The transverse-field Ising model on a 10-site fragment of the face-centred cubic lattice, at Γ = 2

With Pauli matrices on 10 sites, H = C − Γ Σ Xᵢ and C = Σ J ZᵢZⱼ over 18 bonds:
J = −1 on 1–2, 1–3, 1–4, 2–3, 2–4, 2–5, 2–6, 3–6, 4–6, 5–7, 5–8, 5–9, 5–10, 6–10, 7–8, 7–9, 8–10, 9–10
Bound the lowest energy E₀.

Bounds are rounded outwards (lower ones down, upper ones up), and the values g(b) are rounded down before they are summed. Errors come from the printed bounds.

C is least, −18, in 2 configurations, such as all up. So −18 − 10×2 = −38 ≤ E₀ ≤ −20, the energy with every X = 1. Give each site half of its bonds' energy, of size at most ½Σ|J|. Xᵢ anticommutes with that, so E₀ ≥ −6×√(2² + 1.5²) − 2×√(2² + 2²) − 2×√(2² + 2.5²) ≥ −27.060.

No off-diagonal element is positive, so E₀ ≥ min Hψ/ψ over configurations, for any ψ > 0 (Barta). Take ψ = r^(C/2) with r = 0.771. If flipping site i raises C by 2bᵢ, then Hψ/ψ = Σ g(bᵢ) with g(b) = −b/2 − 2×0.771ᵇ, which is at least −3.045 at b = 5, −2.707 at 4, −2.417 at 3, −2.189 at 2, −2.042 at 1, −2 at 0, −2.095 at −1, −2.365 at −2, −2.864 at −3, −3.66 at −4, −4.842 at −5. The worst configuration at each value of C:
C | configurations | down spins of the worst | Hψ/ψ
−18 | 2 | {} | 2g(5) + 2g(4) + 6g(3) ≥ −26.006
−14 | 2 | {1,2,3,4,6} | 8g(3) + 2g(2) ≥ −23.714
−12 | 12 | {1} | g(5) + 2g(4) + 4g(3) + 2g(1) + g(−3) ≥ −25.075
−10 | 16 | {6} | g(5) + 5g(3) + g(2) + 2g(1) + g(−4) ≥ −25.063
−8 | 40 | {2} | g(4) + 4g(3) + g(2) + 3g(1) + g(−5) ≥ −25.532
−6 | 56 | {3,4} | g(5) + g(4) + 3g(3) + g(1) + g(0) + g(−1) + 2g(−3) ≥ −24.868
−4 | 72 | {1,6} | g(5) + 3g(3) + g(2) + g(1) + 2g(−1) + g(−3) + g(−4) ≥ −25.241
−2 | 162 | {1,5} | g(4) + g(2) + 6g(1) + g(−3) + g(−5) ≥ −24.854
0 | 224 | {5,6} | g(3) + 6g(1) + g(0) + g(−4) + g(−5) ≥ −25.171
2 | 194 | {1,3,4,5,6} | 6g(1) + 2g(0) + 2g(−5) ≥ −25.936
4 | 140 | {3,4,5} | g(2) + 3g(1) + g(0) + 2g(−1) + 2g(−3) + g(−5) ≥ −25.075
6 | 76 | {1,5,6} | 3g(1) + g(0) + 3g(−1) + g(−3) + g(−4) + g(−5) ≥ −25.777
8 | 24 | {1,6,8,9} | 2g(1) + 3g(−1) + g(−2) + 3g(−3) + g(−4) ≥ −24.986
10 | 4 | {1,5,6,8,9} | 6g(−1) + 2g(−3) + 2g(−4) ≥ −25.618
So Barta's bound is E₀ ≥ −26.006.

The eigenvector certifies −24.08292 ≤ E₀ ≤ −24.08291. It has mean X ≈ 0.66, and weight ≈ 0.32 on the 2 minima of C. Optimized Barta and Rayleigh bounds, with sizes counted after symmetry, and errors from that upper end relative to the 4.08291 that it gains below −20:
  log ψ ∝ C (1 parameter): −25.983 (47%) and −23.747 (8.2%)
  a weight per bond (7 parameters): −25.686 (39%) and −23.766 (7.8%)
  + ZᵢZⱼ at distance 2 (13 parameters): −24.847 (19%) and −24.000 (2.0%)
  + all ZᵢZⱼ (17 parameters): −24.747 (16%) and −24.027 (1.4%)
  + any function of each bᵢ (24 parameters, 0.1 s): −24.282 (4.9%) and −24.068 (0.37%)
Minimizing ⟨H⟩ subject only to ⟨O†O⟩ ≥ 0 needs no enumeration. It gives −24.615 (13%; 55 moments, 0.2 s) with O spanned by 1 and single Paulis, −24.615 (13%; 118 moments) with bond ZZ too and −24.144 (1.5%; 701 moments, 0.8 s) with all bond strings.

The two simple lower bounds at other fields, each retuned:
Γ | anticommutation ≥ | r | Barta ≥ | E₀ ≤
0.25 | −18.19 | 0.49 | −18.22 | −18.09
1 | −20.68 | 0.657 | −20.32 | −19.45
3 | −35.15 | 0.837 | −33.97 | −32.10
10 | −101.69 | 0.9497 | −101.12 | −100.48